Bottom of the lowest band, from local energies, in a body-centred cubic lattice with space group I23

A particle in the infinite continuum has H = −∇² + V, where

V = −12 C₁
C₁ = sin 3x sin 2y sin z + cyclic

Lengths are in units of a/2π and energies of (2πħ/a)²/2m, for a cube of side a. Reciprocal vectors G = (h, j, l) have integer entries with h + j + l even, and |G|² = h² + j² + l². Bound the least energy E₀, which is measured from V's mean. “+ cyclic” adds the two images, under x → y → z → x, of all the terms before it in its sum.

Bounds are rounded outwards (lower ones down, upper ones up). Percentages come from the printed numbers.

Term by term V ≥ −(12×3) = −36, and subdividing the cell proves V ≥ v = −20.4. To improve on E₀ ≥ −20.4, write H = (∇ + ∇S)†·(∇ + ∇S) + ε, with S real and periodic. Here ε = V + ∇²S − |∇S|² is the local energy of exp(−S). The first term is nonnegative and annihilates exp(−S), so min ε ≤ E₀ ≤ max ε (Barta).

Build S from C₁. Each symmetrized wave C below has −∇²C = tC, so its coefficient in ∇Cᵢ·∇Cⱼ is that in CᵢCⱼ times (tᵢ + tⱼ − t)/2.

wave | t | size at most
C₁ | 14 | 3
C₂ = cos 2x + cos 2y + cos 2z | 4 | 3
C₃ = cos 2x cos y cos z + cyclic | 6 | 3
C₄ = cos 3x cos 2y cos z + cyclic | 14 | 3
C₅ = cos 4x + cos 4y + cos 4z | 16 | 3
C₆ = cos 4x cos y cos z + cyclic | 18 | 3
C₇ = cos(4x + 2y) + cos(4x − 2y) + cyclic | 20 | 6
C₈ = cos 4x cos y cos 3z + cyclic | 26 | 3
C₉ = cos 5x cos y cos 2z + cyclic | 30 | 3
C₁₀ = cos 6x + cos 6y + cos 6z | 36 | 3
C₁₁ = cos 5x cos 3y cos 2z + cyclic | 38 | 3
C₁₂ = cos(6x + 2z) + cos(6x − 2z) + cyclic | 40 | 6
C₁₃ = cos 5x cos y cos 4z + cyclic | 42 | 3
C₁₄ = cos 5x cos 3y cos 4z + cyclic | 50 | 3
C₁₅ = cos(6x + 4y) + cos(6x − 4y) + cyclic | 52 | 6
C₁₆ = cos 6x cos 4y cos 2z + cyclic | 56 | 3

C₁² = 3/8 − (1/8) C₂ + (1/4) C₃ − (1/4) C₄ − (1/8) C₅ − (1/4) C₆ + (1/16) C₇ + (1/4) C₈ − (1/4) C₉ − (1/8) C₁₀ + (1/4) C₁₁ + (1/16) C₁₂ + (1/4) C₁₃ − (1/4) C₁₄ + (1/16) C₁₅ − (1/8) C₁₆, so |∇C₁|² = 21/4 − (3/2) C₂ + (11/4) C₃ − (7/4) C₄ − (3/4) C₅ − (5/4) C₆ + (1/4) C₇ + (1/4) C₈ + (1/4) C₉ + (1/2) C₁₀ − (5/4) C₁₁ − (3/8) C₁₂ − (7/4) C₁₃ + (11/4) C₁₄ − (3/4) C₁₅ + (7/4) C₁₆

For S = s₁C₁, ε has mean −5.25 s₁², and its terms include C₁ times −12 − 14 s₁.

The coefficient −6/7 would make ∇²S cancel V. Tuned for a term-by-term estimate, S = −0.33 C₁ gives
ε = −0.571725 − 7.38 C₁ + 0.16335 C₂ − 0.299475 C₃ + 0.190575 C₄ + 0.081675 C₅ + 0.136125 C₆ − 0.027225 C₇ − 0.027225 C₈ − 0.027225 C₉ − 0.05445 C₁₀ + 0.136125 C₁₁ + 0.0408375 C₁₂ + 0.190575 C₁₃ − 0.299475 C₁₄ + 0.081675 C₁₅ − 0.190575 C₁₆.
The waves add up to at most 28.429 in size, so E₀ ≥ −29.01, which is no better than v.

Tuned for the true minimum, S = −0.55 C₁ gives
ε = −1.588125 − 4.3 C₁ + 0.45375 C₂ − 0.831875 C₃ + 0.529375 C₄ + 0.226875 C₅ + 0.378125 C₆ − 0.075625 C₇ − 0.075625 C₈ − 0.075625 C₉ − 0.15125 C₁₀ + 0.378125 C₁₁ + 0.1134375 C₁₂ + 0.529375 C₁₃ − 0.831875 C₁₄ + 0.226875 C₁₅ − 0.529375 C₁₆.
Subdivision proves −8.34 ≤ ε ≤ 7.3 everywhere.

Since min ε is concave in S, it can be maximized numerically, and then proved by subdivision. The listed waves join S in order of their terms' sizes in the last ε above. The shortfall is measured from the upper end of −4.30 ≤ E₀ ≤ −4.29, which Ritz's method and a Schur complement give in 444 fully symmetric functions (the ground state is positive, so it has that symmetry).

waves in S | rounded coefficient of C₁ | E₀ ≥ | relative shortfall | time
C₁ | −0.54 | −8.34 | 94% | 0.98 s
+ C₃, C₁₄ | −0.60 | −7.87 | 83% | 5.9 s
+ C₄, C₁₃, C₁₆ | −0.67 | −7.36 | 72% | 0.9 s
+ C₂, C₅, C₆, C₁₁, C₁₅ | −0.69 | −5.93 | 38% | 0.95 s
+ C₇, C₈, C₉, C₁₀, C₁₂ | −0.70 | −5.73 | 34% | 1.2 s

Add one wave to C₁ and optimize again, for six of the 15 others. C₃ with a rounded coefficient of −0.083 gives E₀ ≥ −8.18 (removing 4.0% of the shortfall), C₄ with 0.034 gives −8.14 (4.9%), C₁₄ with −0.011 gives −7.91 (11%) and C₁₆ with −0.012 gives −7.99 (8.6%). C₂ and C₁₃ each remove little or nothing.

Second-order perturbation theory gives −12²×(3/8)/14 ≈ −3.857, which is provably too high, by about 10% of |E₀|.